Density-matrix conditions for a seven-site cluster with 14 bonds in the attractive Hubbard model

The seven sites have one orbital each, and the 14 bonds are 1–2–…–7, 1–3, 1–6, 1–7, 2–7, 3–7, 4–6, 4–7 and 5–7. The Hamiltonian is H = −t Σ hᵢⱼ + U Σ nᵢ↑nᵢ↓, where hᵢⱼ = Σσ (c†ᵢσ cⱼσ + h.c.) hops along a bond. Here t = 1 and U = −2, so energies are in units of t.

We bound E₀, the lowest energy of this finite lattice model with four electrons and any spin, by minimizing ⟨H⟩ under conditions that every two-electron density matrix obeys. The dual solutions are verified in interval arithmetic.

Bounds are rounded outwards (lower ones down, upper ones up). Gaps, gains and their percentages come from the printed numbers, and those marked ≤ are rounded up.

The one-electron levels are −4.156, −1.414, 0, 0.631, 1.414, 1.525 and 2, so four free electrons close a shell below a gap of 1.414. The best determinant found gives E₀ ≤ −12.3097 and a Lanczos vector of spin 0 over 441 determinants gives E₀ ≤ −12.5540, a correlation energy of 0.2443.

Averaged over spin rotations and the four permutations of the sites that preserve H, the one- and two-electron density matrices have 203 distinct entries, which fix ⟨H⟩ and are tied by ⟨Σnᵢ⟩ = 4 and ⟨c†c(Σnᵢ − 4)⟩ = 0. Condition D asks for ⟨A†A⟩ ≥ 0 for every combination A of products cc, which gives blocks of 28 singlet and 21 triplet pairs. Alone, it lets all 6 electron pairs take the ground state of two electrons with the one-body terms divided by 3. That energy is at least −3.3584 for a singlet and −1.8569 for a triplet, so E₀ ≥ 6×(−3.3584) = −20.1504. This puts 3.58 electrons in one orbital.

Q does the same for c†c†, and G for c†c less a constant, with 49 charge and 49 spin operators. T1 and T2 ask for ⟨A†A + AA†⟩ ≥ 0 with A made of ccc or of c†cc, in which three-electron terms cancel; T2 has 343 spin-½ and 147 spin-3/2 operators. Symmetry splits the blocks further.

conditions | largest block | seconds | E₀ ≥ | gap/correlation energy
DQ | 11 | 0.09 | −15.865 | 1355%
DG | 15 | 0.2 | −12.5724 | 7.5%
DQG | 15 | 0.2 | −12.5700 | 6.5%
DQG + T1 | 30 | 0.5 | −12.5675 | 5.5%
DQG + T2 terms within a bond | 27 | 0.3 | −12.5699 | 6.5%
DQG + T2 terms on any two sites | 39 | 0.3 | −12.5677 | 5.6%
DQG + T1 + T2 | 93 | 2.0 | −12.5550 | 0.41%

The optima found violate the missing conditions by these lowest eigenvalues, for A with a unit vector of coefficients over distinct products of spin orbitals.

optimum | Q (singlet, triplet) | G (charge, spin) | T1 (spin ½, 3/2) | T2 (spin ½, 3/2)
D | −0.85, −0.85 | −0.39, −3.6 | −0.91, −0.91 | −3.6, −3.6
DQ | imposed | −0.76, −1.5 | −0.25, −0.25 | −1.5, −1.5
DG | −0.0083, ≥ 0 | imposed | −0.0083, ≥ 0 | −0.011, −0.0032
DQG | imposed | imposed | −0.0024, ≥ 0 | −0.0040, −0.0023
DQG + T1 | imposed | imposed | imposed | −0.0019, −0.0021

A most violated T2 operator at the DQG optimum has 1%, 52% and 47% of its weight on one, two and three sites. Of the 0.0150 that T1 and T2 gain together, T1 alone brings 17% and T2 within bonds 1%. Taking one block out of DQG lowers its unrounded bound by 3.069 for G's spin block, 0.005 for D's singlets, 0.004 for G's charge block, 0.002 for D's triplets and 0.002 for Q's singlets, and by under 0.001 for Q's triplets. Some of the uncertified optimal moments compare with the symmetry-averaged trial state's as follows.

moment | DQ | DQG | all five | trial state
⟨n₁⟩ | 0.562 | 0.515 | 0.516 | 0.516
⟨n₂⟩ | 0.529 | 0.719 | 0.719 | 0.719
⟨n₇⟩ | 0.694 | 0.501 | 0.499 | 0.498
⟨n₁↑n₁↓⟩ | 0.759 | 0.103 | 0.101 | 0.101
⟨n₂↑n₂↓⟩ | 0.741 | 0.182 | 0.180 | 0.180
⟨n₇↑n₇↓⟩ | 0.913 | 0.086 | 0.079 | 0.079
⟨h₁₂⟩ | 0.245 | 1.121 | 1.124 | 1.125
⟨h₁₃⟩ | 0.347 | 0.990 | 0.993 | 0.994
⟨h₁₆⟩ | 0.422 | 0.106 | 0.104 | 0.104
⟨h₁₇⟩ | 0.422 | 0.735 | 0.736 | 0.736
⟨h₂₇⟩ | 0.398 | 0.614 | 0.616 | 0.616
⟨S₁·S₂⟩ | −0.013 | −0.097 | −0.097 | −0.098
⟨S₁·S₃⟩ | −0.026 | −0.078 | −0.079 | −0.079
⟨S₁·S₆⟩ | −0.039 | −0.0002 | −0.0001 | −0.0002
⟨S₁·S₇⟩ | −0.033 | −0.045 | −0.046 | −0.046
natural occupation 1 | 1.492 | 1.978 | 1.979 | 1.979
natural occupation 2 | 0.508 | 1.922 | 1.926 | 1.928
natural occupation 3 | 0.508 | 0.034 | 0.032 | 0.032
natural occupation 4 | 0.508 | 0.029 | 0.029 | 0.028

As the electron number N varies, the first three rungs give these lower bounds.

N | best determinant | trial spin | E₀ ≤ | DQ | DG | DQG | last gap/correlation energy
2 | −8.64047 | 0 | −8.70224 | −8.70225 | −8.70225 | −8.70225 | ≤0.02%
3 | −10.284 | 1/2 | −10.381 | −11.303 | −10.421 | −10.413 | 33%
4 | −12.3097 | 0 | −12.5540 | −15.865 | −12.5724 | −12.5700 | 6.5%
5 | −12.853 | 1/2 | −13.109 | −22.648 | −13.327 | −13.317 | 81%
6 | −13.923 | 0 | −14.273 | −31.450 | −14.387 | −14.372 | 28%